Lowest level of a quantum-well structure with 250 meV barriers

In this cross-section the outer rectangles reach to infinity. The inner columns are 5 and 8 nm wide, and the inner rows, from the top, 3 and 3 nm high.

  1    2   [3]   4
  5   [6]  [7]  [8]
 [9] [10] [11] [12]
 13  [14]  15   16

Brackets mark the well material, with V = 0 and effective mass m = 0.067. Elsewhere V = 250 meV and m = 0.092. Bound the lowest level E of −∇·c∇ + V in the plane, where c = (38.1/m) meV·nm², and its binding energy below the continuum of the quantum wells. Where is the coarse lower bound's slack?

Bounds, including those on the binding energy, are rounded outwards (lower ones down, upper ones up). Gaps and binding energies come from the printed bounds.

In meV and nm, c = 568.7 in the well and 414.1 outside. Motion along any one column or row costs at least that line's one-dimensional lowest level ε.

line | well widths | ε ≥
column 1, 5, 9, 13 | 3 nm | 125.4
column 2, 6, 10, 14 | unbounded | 0
column 3, 7, 11, 15 | unbounded | 0
column 4, 8, 12, 16 | 6 nm | 61
row 1, 2, 3, 4 | 8 nm | 41.9
row 5, 6, 7, 8 | unbounded | 0
row 9, 10, 11, 12 | unbounded | 0
row 13, 14, 15, 16 | 5 nm | 75.8

The outermost lines put the continuum's edge between 41.9496 and 41.9497. With ε as the potential along the other axis, and the smaller c throughout, the adiabatic bound is E ≥ 13.2 by columns and 27.5 by rows. Hard walls around an 8 nm strip give E ≤ 568.7×π²/64 ≤ 87.8, too high to show binding.

Hersch's method gives each shared border its own number p, and adds p∫ψ² over that border to the energy on one side and −p∫ψ² on the other, which changes nothing in total. Each rectangle then separates into intervals with these Robin coefficients at their ends (c∂ψ/∂n + pψ = 0), and E is at least the lowest rectangle's level. The table gives each interval's two coefficients and its ground state, with rounded constants and coordinates measured within the rectangle, and adds up the exact levels, each rounded down.

rectangle | x ends: ground state | y ends: ground state | level ≥
1 | (open, −155): exp(0.374x) | (−250, open): exp(−0.604y) | 250 − 58.1 − 151.0 = 40.9
2 | (155, −275): cosh(0.665x + 0.64) | (−100, open): exp(−0.241y) | 250 − 182.9 − 24.2 = 42.9
3 | (275, 270): sin(0.266x + 0.50) | (−25, open): exp(−0.0440y) | 40.2 − 1.1 = 39.1
4 | (−270, open): exp(−0.652x) | (−120, open): exp(−0.290y) | 250 − 176.1 − 34.8 = 39.1
5 | (open, −255): exp(0.616x) | (−155, 250): sinh(0.351(3−y) + 0.66) | 250 − 157.1 − 51.0 = 41.9
6 | (255, −60): sin(0.116x + 0.25) | (10, 100): cos(0.237y − 0.074) | 7.6 + 32.0 = 39.6
7 | (60, 70): cos(0.157x − 0.59) | (55, 25): cos(0.211y − 0.43) | 14.0 + 25.4 = 39.4
8 | (−70, open): exp(−0.123x) | (40, 120): cos(0.289y − 0.24) | −8.7 + 47.6 = 38.9
9 | (open, −165): exp(0.290x) | (145, 155): cos(0.394y − 0.57) | −47.9 + 88.0 = 40.1
10 | (165, −20): sin(0.168x + 0.52) | (95, −10): cos(0.202y − 0.69) | 16.0 + 23.1 = 39.1
11 | (20, 50): cos(0.117x − 0.29) | (265, −55): sin(0.238y + 0.47) | 7.7 + 32.0 = 39.7
12 | (−50, open): exp(−0.0879x) | (295, −40): sin(0.277y + 0.49) | −4.4 + 43.6 = 39.2
13 | (open, −255): exp(0.616x) | (open, −145): exp(0.350y) | 250 − 157.1 − 50.8 = 42.1
14 | (255, 120): cos(0.312x − 0.96) | (open, −95): exp(0.167y) | 55.2 − 15.9 = 39.3
15 | (−120, 10): cosh(0.294(8−x) + 0.082) | (open, −265): exp(0.640y) | 250 − 35.9 − 169.6 = 44.5
16 | (−10, open): exp(−0.0241x) | (open, −295): exp(0.712y) | 250 − 0.3 − 210.2 = 39.5

Hence E ≥ 38.9, set by rectangle 8. Subdividing tightens this. Each row below uses the optimal p on its grid for the lower bound, and Rayleigh–Ritz with piecewise biquadratic functions for the upper one. Those end in exponential tails.

parts per inner side | per open side | numbers p | lower | upper | gap/binding | time
1 | 1 | 24 | 39.38 | 48.68 | 1723% | 6 ms
2 | 2 | 112 | 41.09 | 41.95 | 159% | 20 ms
4 | 4 | 480 | 41.32 | 41.43 | 20% | 40 ms
8 | 8 | 1984 | 41.385 | 41.412 | 5.0% | 0.2 s
16 | 17 | 8580 | 41.4035 | 41.4099 | 1.2% | 1.4 s

It binds by 0.5397 to 0.5462 meV (the table divides by the first), where the adiabatic bound allows 14.5 and the certificate 3.1.

With undivided rectangles, the best p makes all 16 levels equal, and their Lagrange multipliers act as probabilities. On the best trial state the 16 inequalities have a total slack of 41.4099 − 39.38 ≈ 2.0. The shares, uncertified, are:

rectangle | multiplier | trial probability | slack
3 | 57.1% | 68.8% | 8.1%
7 | 13.5% | 11.4% | 7.3%
11 | 7.2% | 5.8% | 1.9%
4 | 1.9% | 2.2% | 35.1%
2 | 1.7% | 2.2% | 22.0%
8 | 4.8% | 2.1% | 6.6%
6 | 3.4% | 2.0% | 5.3%
10 | 3.2% | 1.9% | 1.9%
12 | 3.3% | 1.6% | 2.0%
14 | 2.2% | 0.9% | 2.2%
15 | 0.7% | 0.6% | 5.8%
the other five together | 1.0% | 0.5% | 1.8%